Pairing of 18 active electrons in shells of a cubic grain: quasi-spin bounds

Above two frozen levels, the model keeps four levels at ε = 0, 2, 3, 5 (in model units), with room for Ω = 3, 3, 1, 6 time-reversed pairs. All 18 electrons are paired (seniority 0). With p_j pairs in level j, and S₊ = Σ S_j₊ creating a pair in any state,
H = 4 p₂ + 6 p₃ + 10 p₄ − G S₊S₋, G = 0.2.
Bound the lowest energy E in this sector.

Bounds are rounded outwards (lower ones down, upper ones up), and the terms that go into them to the safe side. Gaps come from the printed numbers, unless stated otherwise.

The levels are quasi-spins 3/2, 3/2, 1/2, 3, with S_j₊S_j₋ = p_j(Ω_j − p_j + 1). The Fermi sea p = (3, 3, 1, 2) gives E ≤ 38 − 0.2·(3·1 + 3·1 + 1·1 + 2·5) = 34.6. The total quasi-spin is ≤ 13/2, so its Casimir gives S₊S₋ ≤ 9·5 = 45 and E ≥ 38 − 0.2·45 = 29. The state φ that attains 45 fills each level to 9/13, and has energy (9/13)·78 − 9 ≤ 45.000.

Schur complement. The state φ draws 9 of 13 places without replacement, so its energy variance is (9·4/12)·[684/13 − (78/13)²] ≤ 49.8462. Orthogonal to φ the quasi-spin is ≤ 11/2, so S₊S₋ ≤ 8·4 and H ≥ 38 − 0.2·32 = 31.6. The lower root of (45 − E)(31.6 − E) = 49.8462 gives E ≥ 28.566.

Barta. No off-diagonal element of H is positive, so E is at least the least local energy Hψ/ψ of any ψ > 0. With the amplitude Π x_j^p_j on each placement of the 9 pairs, Hψ/ψ = Σ 2ε_j p_j − G[9 + (Σ p_j/x_j)(Σ (Ω_j − p_j) x_j)]. For x = 1, 0.642, 0.517, 0.127, the five lowest of the 23 fillings p and the highest are
(3, 3, 1, 2): 38 − 0.2·(9 + 25.3552·0.508) ≥ 33.623
(3, 0, 0, 6): 60 − 0.2·(9 + 50.2441·2.443) ≥ 33.650
(0, 3, 0, 6): 72 − 0.2·(9 + 51.917·3.517) ≥ 33.681
(2, 1, 0, 6): 64 − 0.2·(9 + 50.8018·2.801) ≥ 33.740
(1, 2, 0, 6): 68 − 0.2·(9 + 51.3594·3.159) ≥ 33.751
(1, 3, 1, 4): 58 − 0.2·(9 + 39.1032·2.254) ≥ 38.572
So E ≥ 33.623.

Two-level pieces. Write H as a sum of three pieces, each with one step of the spectrum and a share of G, so that E is at least the sum of their minima. With q pairs above level k, a piece is tridiagonal in q, for two quasi-spins that Perron–Frobenius makes maximal.
k | piece | quasi-spins | q | lowest ≥
1 | 4 q − 0.002 S₊S₋ | 3/2, 5 | 6 to 9 | 23.9339
2 | 2 q − 0.048 S₊S₋ | 3, 7/2 | 3 to 7 | 4.8685
3 | 4 q − 0.15 S₊S₋ | 7/2, 3 | 2 to 6 | 4.8376
Piece 1 has diagonal (23.934, 27.936, 31.946, 35.964) and off-diagonal −0.002·(√84, √96, √54). Shifted by −23.9339, its pivots are 0.000100, 0.642, 8.01, 12 > 0.
Piece 2 has diagonal (4.992, 6.752, 8.704, 10.848, 13.184) and off-diagonal −0.048·(√96, √150, 12, √84). Shifted by −4.8685, its pivots are 0.124, 0.0925, 0.101, 2.69, 8.2 > 0.
Piece 3 has diagonal (5.45, 8.4, 11.95, 16.1, 20.85) and off-diagonal −0.15·(√84, 12, √150, √96). Shifted by −4.8376, its pivots are 0.612, 0.476, 0.308, 0.314, 9.1 > 0.
Summing all three, E ≥ 33.640.

Cauchy–Schwarz. Here the hole ordering S₊S₋ = S₋S₊ + 5 does better. With weights w = 0.06, 0.1, 0.05, 0.79 of sum 1, S₋S₊ ≤ Σ S_j₋S_j₊/w_j, so H ≥ Σ f_j(p_j) − 1 with convex f_j:
f₁ = −(0.2/0.06)(p + 1)(3 − p), increments −3.333, 3.333, 10.000
f₂ = 4 p − (0.2/0.1)(p + 1)(3 − p), increments 2.000, 6.000, 10.000
f₃ = 6 p − (0.2/0.05)(p + 1)(1 − p), increments 10.000
f₄ = 10 p − (0.2/0.79)(p + 1)(6 − p), increments 8.987, 9.494, 10.000, 10.506, 11.013, 11.519
The 9 smallest increments end at 10.000 (next: 10.000) and give p = (3, 3, 1, 2), so E ≥ 0 + 12 + 6 + 16.962 − 1 ≥ 33.9620.

The projected BCS state (S₁₊ + 0.61 S₂₊ + 0.42 S₃₊ + 0.076 S₄₊)⁹|0⟩/9! has a squared norm of about 5.15×10⁻⁶, the t⁹ coefficient of (1 + t)³ (1 + 0.3721 t)³ (1 + 0.1764 t) (1 + 0.005776 t)⁶. It has ⟨p⟩ ≈ 2.98, 2.94, 0.960, 2.12 and, from unrounded values, Σ 2ε_j⟨p_j⟩ ≤ 38.72893 and ⟨S₊S₋⟩ ≥ 23.72848, so E ≤ 38.72893 − 0.2·23.72848 ≤ 33.9833. Barta's least and greatest local energies Hψ/ψ for a converged ψ > 0 (23 components, 20 ms) give 33.9814 ≤ E ≤ 33.9815, with ⟨p⟩ ≈ 2.98, 2.94, 0.959, 2.12. That upper bound is a gain of 0.6185 on the sea, of which this projected state misses 0.29%.

The column G = 0.2 gives the gap from each lower bound above to 33.9815, as a share of that gain. The other two use their own gains, and retuned, unrounded bounds.
method | G = 0.05 | G = 0.2 | G = 0.8 | time
Casimir | 4116% | 805% | 108% | <1 ms
Schur | 10450% | 876% | 56% | <1 ms
Barta | 88% | 58% | 8.2% | 40 ms
two-level pieces | 73% | 55% | 9.4% | 50 ms
Cauchy–Schwarz | 0.11% | 3.2% | 36% | 50 ms